Forces and potentials from energy bounds for ¹A′ and ³A′ in LiHeH⁴⁺ (triangle with sides R and 3R/2 at 90°, R = 1.25 bohr)

Two electrons move in the continuum around fixed nuclei: Li is a distance R from He and H is 3R/2 from it, at an angle of 90°, where R = 1.25. In atomic units Ĥ = h₁ + h₂ + 1/r₁₂, with h = −∇²/2 − 3/r_Li − 2/r_He − 1/r_H. Energies omit the nuclear repulsion, 6/1.25 + 2/1.875 + 3/2.253 ≈ 7.198. The point group is Cs, with Li at (0.70, 0, 0), He at (−0.42, −0.56, 0) and H at (−1.26, 1.12, 0). In each of the sectors ¹A′ (totally symmetric) and ³A′, the levels are E₀ ≤ E₁ ≤ …, with each multiplet counted once. What does an enclosure of E₀ prove about the exact state?

Bounds are rounded outwards (lower ones and ρ down, upper ones up), and the factor 2λ + 2c − s is rounded up. Relative widths come from the printed numbers.

Certified lower bounds on the levels of h include −6.638 (1a′), −4.557 (2a′), −3.082 (3a′) and −2.474 (4a′). Their sums bound the levels of Ĥ, as the repulsion is positive. Bazley's projection, 1/r₁₂ ≥ (Q r₁₂ Q)⁻¹ with Q spanned by the pairs of 21 orbitals, restores part of it:

sector | some low configurations without repulsion | Bazley's E₀ ≥ | Bazley's E₁ ≥
¹A′ | (1a′)² −13.276, 1a′ 2a′ −11.195, 1a′ 3a′ −9.720 | −11.799 | −10.151
³A′ | 1a′ 2a′ −11.195, 1a′ 3a′ −9.720, 1a′ 4a′ −9.112 | −10.430 | −9.083

A normalized ψ of K correlated Gaussians has λ = ⟨Ĥ⟩ and r = (Ĥ − λ)ψ. Even with half its kinetic energy, h is certified to stay above −12.1. So with T the electrons' kinetic energy and any s > 0, Ĥ + c ≥ (T + s)/2 for c = 24.2 + s/2. Given ρ ≤ E₁ and μ ≥ ⟨r|(Ĥ + c)⁻¹|r⟩, the weighted Temple inequality bounds λ − E₀ by ε = μ(ρ + c)/(ρ − λ). Where Bazley's bound on E₀ is closer, ε is the distance to that. The part χ of ψ orthogonal to the exact state lies above ρ and has ⟨χ|Ĥ − E₀|χ⟩ ≤ ε, so ‖χ‖² ≤ b = ε/(ρ − λ) and ⟨χ|T|χ⟩ ≤ τ = 2ε + (2λ + 2c − s)b. By hydrogen's inequality ⟨χ|1/r|χ⟩ ≤ ‖χ‖‖∇χ‖, its 1/r₁₂ is at most √(bτ), and its Σ1/r over both electrons twice that. For an operator A ≥ 0, √⟨A⟩ obeys the triangle inequality, so the exact mean lies between the two values (√⟨ψ|A|ψ⟩ ± √⟨χ|A|χ⟩)², once the larger is divided by 1 − b. Each step is rounded outwards, with μ covering the rounding of λ, and each ± has one more unit in its last digit for the rounding of the root before it.

¹A′ has ρ = −10.151, s = 5 and c = 26.7. Some smaller bases give:

K | λ | μ | ε | b | τ | √(T in ψ) ± √τ | exact T
32 | −11.6797 | 0.00314 | 0.0340 | 0.0223 | 0.627 | 2.620 ± 0.793 | [3.3, 12.0]
64 | −11.68093 | 0.000361 | 0.00391 | 0.00256 | 0.0720 | 2.620 ± 0.270 | [5.5, 8.4]
128 | −11.681063 | 3.27×10⁻⁵ | 0.000354 | 0.000232 | 0.00652 | 2.6200 ± 0.0809 | [6.44, 7.30]

At K = 256 (55 s), λ = −11.6810736 and μ = 4.04×10⁻⁶. Rounding up, ε = 0.0000437, b = 0.0000437/1.5300736 = 2.86×10⁻⁵, τ = 2·0.0000437 + 25.04·2.86×10⁻⁵ = 0.000804 and √(bτ) = 0.000152.

A | mean in ψ | its root ± √(bound in χ) | exact mean | relative width
T | 6.86451 | 2.6200 ± 0.0285 | [6.71, 7.02] | 4.5%
1/r₁₂ | 1.40335 | 1.1846 ± 0.0125 | [1.373, 1.434] | 4.3%
Σ1/r_Li | 4.92951 | 2.2202 ± 0.0176 | [4.85, 5.01] | 3.2%
Σ1/r_He | 2.11076 | 1.4528 ± 0.0176 | [2.05, 2.17] | 5.7%
Σ1/r_H | 0.93889 | 0.9690 ± 0.0176 | [0.905, 0.974] | 7.3%

³A′ has ρ = −9.083, s = 5 and c = 26.7. Some smaller bases give:

K | λ | μ | ε | b | τ | √(T in ψ) ± √τ | exact T
32 | −10.4128 | 0.00338 | 0.0172 | 0.0130 | 0.393 | 2.723 ± 0.628 | [4.3, 11.4]
64 | −10.41413 | 0.000444 | 0.00588 | 0.00442 | 0.134 | 2.723 ± 0.368 | [5.5, 9.6]
128 | −10.414297 | 4.57×10⁻⁵ | 0.000605 | 0.000455 | 0.0138 | 2.723 ± 0.119 | [6.7, 8.1]

At K = 256 (56 s), λ = −10.4143130 and μ = 6.61×10⁻⁶. Rounding up, ε = 0.0000875, b = 0.0000875/1.3313130 = 6.58×10⁻⁵, τ = 2·0.0000875 + 27.58·6.58×10⁻⁵ = 0.00199 and √(bτ) = 0.000362.

A | mean in ψ | its root ± √(bound in χ) | exact mean | relative width
T | 7.41429 | 2.7229 ± 0.0448 | [7.17, 7.67] | 6.7%
1/r₁₂ | 0.75704 | 0.8701 ± 0.0192 | [0.724, 0.791] | 8.9%
Σ1/r_Li | 3.88583 | 1.9713 ± 0.0271 | [3.77, 4.00] | 5.9%
Σ1/r_He | 2.96325 | 1.7214 ± 0.0271 | [2.87, 3.06] | 6.4%
Σ1/r_H | 1.00165 | 1.0008 ± 0.0271 | [0.94, 1.06] | 12%

The total energy E is E₀ ∈ [λ − ε, λ] plus the centres' own [7.1979, 7.1980]. The virial theorem gives the force on a uniform stretch, −R dE/dR = E + ⟨T⟩:

state | E | E + ⟨T⟩ | dE/dR | the frame tends to
¹A′ | [−4.4833, −4.4830] | [2.2267, 2.5370] | [−2.03, −1.78] | expand
³A′ | [−3.2166, −3.2163] | [3.9534, 4.4537] | [−3.57, −3.16] | expand

The exact means are ordered (with overlapping ones in braces) as follows.
T: ¹A′ < ³A′
1/r₁₂: ³A′ < ¹A′
Σ1/r_Li: ³A′ < ¹A′
Σ1/r_He: ¹A′ < ³A′
Σ1/r_H: {¹A′, ³A′}